Charge transfer with five strictly correlated electrons on 9 sites of a simple cubic lattice

A finite lattice model has five electrons, at most two per site. The sites are A (0,0,0), B (0,1,0), C (0,0,1), D (3,0,0), E (4,0,0), F (3,1,0), G (4,1,0), H (3,0,1), J (3,1,1). The Coulomb pair energy 60/r is rounded to w = 60, 42, 35, 20, 19, 18, 15, 15, 14 at squared distances r² = 1, 2, 3, 9, 10, 11, 16, 17, 18. A pair on one site has w = 90. For 0 ≤ x ≤ 0.8 the mean occupations are ρ = A 0.5, B 0.6, C 0.3, D 0.5, E 0.8 − x, F 0.7, G 0.8, H x, J 0.8. A plan is a mixture of configurations (lists of occupied sites) with these means, and V(x) is the least mean repulsion of any plan.

The pair energies are
   A  B  C  D  E  F  G  H  J
A 90 60 60 20 15 19 15 19 18
B    90 42 19 15 20 15 18 19
C       90 19 15 18 14 20 19
D          90 60 60 42 60 42
E             90 42 60 42 35
F                90 60 42 60
G                   90 35 42
H                      90 60
J                         90

Lower bounds. For a potential u on the sites, let c be the least of repulsion minus summed u over the 882 configurations. Averaging over a plan gives V(x) ≥ c + Σ u_i ρ_i(x), a line of slope u_H − u_E. Each u below is optimal at the stated x, and a configuration that attains c is in brackets.
1. At x = 0, u = (18, 18, 0, 86, 76, 103, 81, 50, 67) has c = 303 − 282 = 21 (ABEFJ) and Σuρ = 314.1 − 26x, so V ≥ 335.1 − 26x.
2. At x = 0.8, u = (19, 18, 0, 87, 41, 104, 59, 79, 85) has c = 337 − 313 = 24 (ABDFJ) and Σuρ = 284.6 + 38x, so V ≥ 308.6 + 38x.
3. Lines 1 and 2 cross at x ≈ 0.41, where u = (19, 20, 0, 77, 65, 106, 83, 69, 87) has c = 292 − 286 = 6 (ABDGJ) and Σuρ = 322.2 + 4x, so V ≥ 328.2 + 4x.
4. Lines 1 and 3 cross at x = 0.23, where u = (19, 19, 0, 87, 75, 105, 82, 68, 85) has c = 292 − 292 = 0 (ABDGJ) and Σuρ = 331.5 − 7x, so V ≥ 331.5 − 7x.
5. Lines 2 and 3 cross at x ≈ 0.58, where u = (19, 20, 0, 87, 65, 106, 83, 79, 87) has c = 292 − 296 = −4 (ABDGJ) and Σuρ = 327.2 + 14x, so V ≥ 323.2 + 14x.
6. Lines 1 and 4 cross at x ≈ 0.19, where u = (19, 20, 0, 88, 76, 106, 83, 52, 70) has c = 292 − 280 = 12 (ABDGJ) and Σuρ = 322.9 − 24x, so V ≥ 334.9 − 24x.
7. Lines 2 and 5 cross at x ≈ 0.61, where u = (19, 20, 0, 87, 43, 106, 61, 79, 87) has c = 337 − 319 = 18 (ABDFJ) and Σuρ = 292 + 36x, so V ≥ 310 + 36x.

Upper bounds. At both ends, and wherever the highest line changes, a plan attains it:
x = 0: 0.3 AEFGJ + 0.2 BCDFG + 0.2 BDEGJ + 0.1 ABEFJ + 0.1 ADEGJ + 0.1 BCEFJ costs 0.3·366 + 0.2·309 + 0.2·349 + 0.1·303 + 0.1·349 + 0.1·285 = 335.1.
Lines 1 and 6, x = 0.2/2 = 0.1: 0.3 AEFGJ + 0.2 BCDGJ + 0.1 ABEFJ + 0.1 ADEFJ + 0.1 BCDFG + 0.1 BDEGJ + 0.1 BEFGH costs 0.3·366 + 0.2·273 + 0.1·303 + 0.1·371 + 0.1·309 + 0.1·349 + 0.1·349 = 332.5.
Lines 6 and 4, x = 3.4/17 = 0.2: 0.3 BCDGJ + 0.2 AEFGJ + 0.2 BEFGH + 0.1 ABEFJ + 0.1 ADEFJ + 0.1 ADFGJ costs 0.3·273 + 0.2·366 + 0.2·349 + 0.1·303 + 0.1·371 + 0.1·378 = 330.1.
Lines 4 and 3, x = 3.3/11 = 0.3: 0.3 BCDGJ + 0.2 ADFGJ + 0.2 BEFGH + 0.1 ABEFJ + 0.1 AEFGJ + 0.1 AEFHJ costs 0.3·273 + 0.2·378 + 0.2·349 + 0.1·303 + 0.1·366 + 0.1·352 = 329.4.
Lines 3 and 5, x = 5/10 = 0.5: 0.3 BCDGJ + 0.2 ADFGJ + 0.1 ABFGH + 0.1 AEFHJ + 0.1 AFGHJ + 0.1 BEFGH + 0.1 BEFHJ costs 0.3·273 + 0.2·378 + 0.1·303 + 0.1·352 + 0.1·370 + 0.1·349 + 0.1·353 = 330.2.
Lines 5 and 7, x = 13.2/22 = 0.6: 0.3 BCDGJ + 0.2 AFGHJ + 0.1 ABFGH + 0.1 ADFGJ + 0.1 AEFHJ + 0.1 BDFGH + 0.1 BEFHJ costs 0.3·273 + 0.2·370 + 0.1·303 + 0.1·378 + 0.1·352 + 0.1·371 + 0.1·353 = 331.6.
Lines 7 and 2, x = 1.4/2 = 0.7: 0.3 AFGHJ + 0.2 BCDGJ + 0.1 ABDFJ + 0.1 AEFHJ + 0.1 BCFGH + 0.1 BDFGH + 0.1 BDGHJ costs 0.3·370 + 0.2·273 + 0.1·337 + 0.1·352 + 0.1·284 + 0.1·371 + 0.1·352 = 335.2.
x = 0.8: 0.3 AFGHJ + 0.2 BCFGH + 0.2 BDGHJ + 0.1 ABDFJ + 0.1 ADGHJ + 0.1 BCDFJ costs 0.3·370 + 0.2·284 + 0.2·352 + 0.1·337 + 0.1·353 + 0.1·318 = 339.
Mixing neighbouring plans attains it in between, so V is exact throughout. Its greatest sag below its end-to-end chord is 7.34, and relative to that the largest gap was 75% with 2 lines, 10% with 3 or 4 and 2.5% with 5 or 6.

At a kink two potentials are optimal, so their difference stops a combination of counts n from fluctuating:
x | slope | in every optimal plan
0.1 | −26 → −24 | n(FJ) − n(A) − 2n(CE) = −1, and also n(CE) = 1
0.2 | −24 → −7 | 17n(H) + 16n(J) + n(AC) = 17, and also n(HJ) = 1
0.3 | −7 → 4 | n(J) − n(AC) − 11n(DE) = −11, and also n(DE) = 1
0.5 | 4 → 14 | n(DH) = 1
0.6 | 14 → 36 | n(EG) = 1
0.7 | 36 → 38 | n(ACDH) = 2
For any bias b between 14 and 36, V(x) − bx is least at x = 0.6.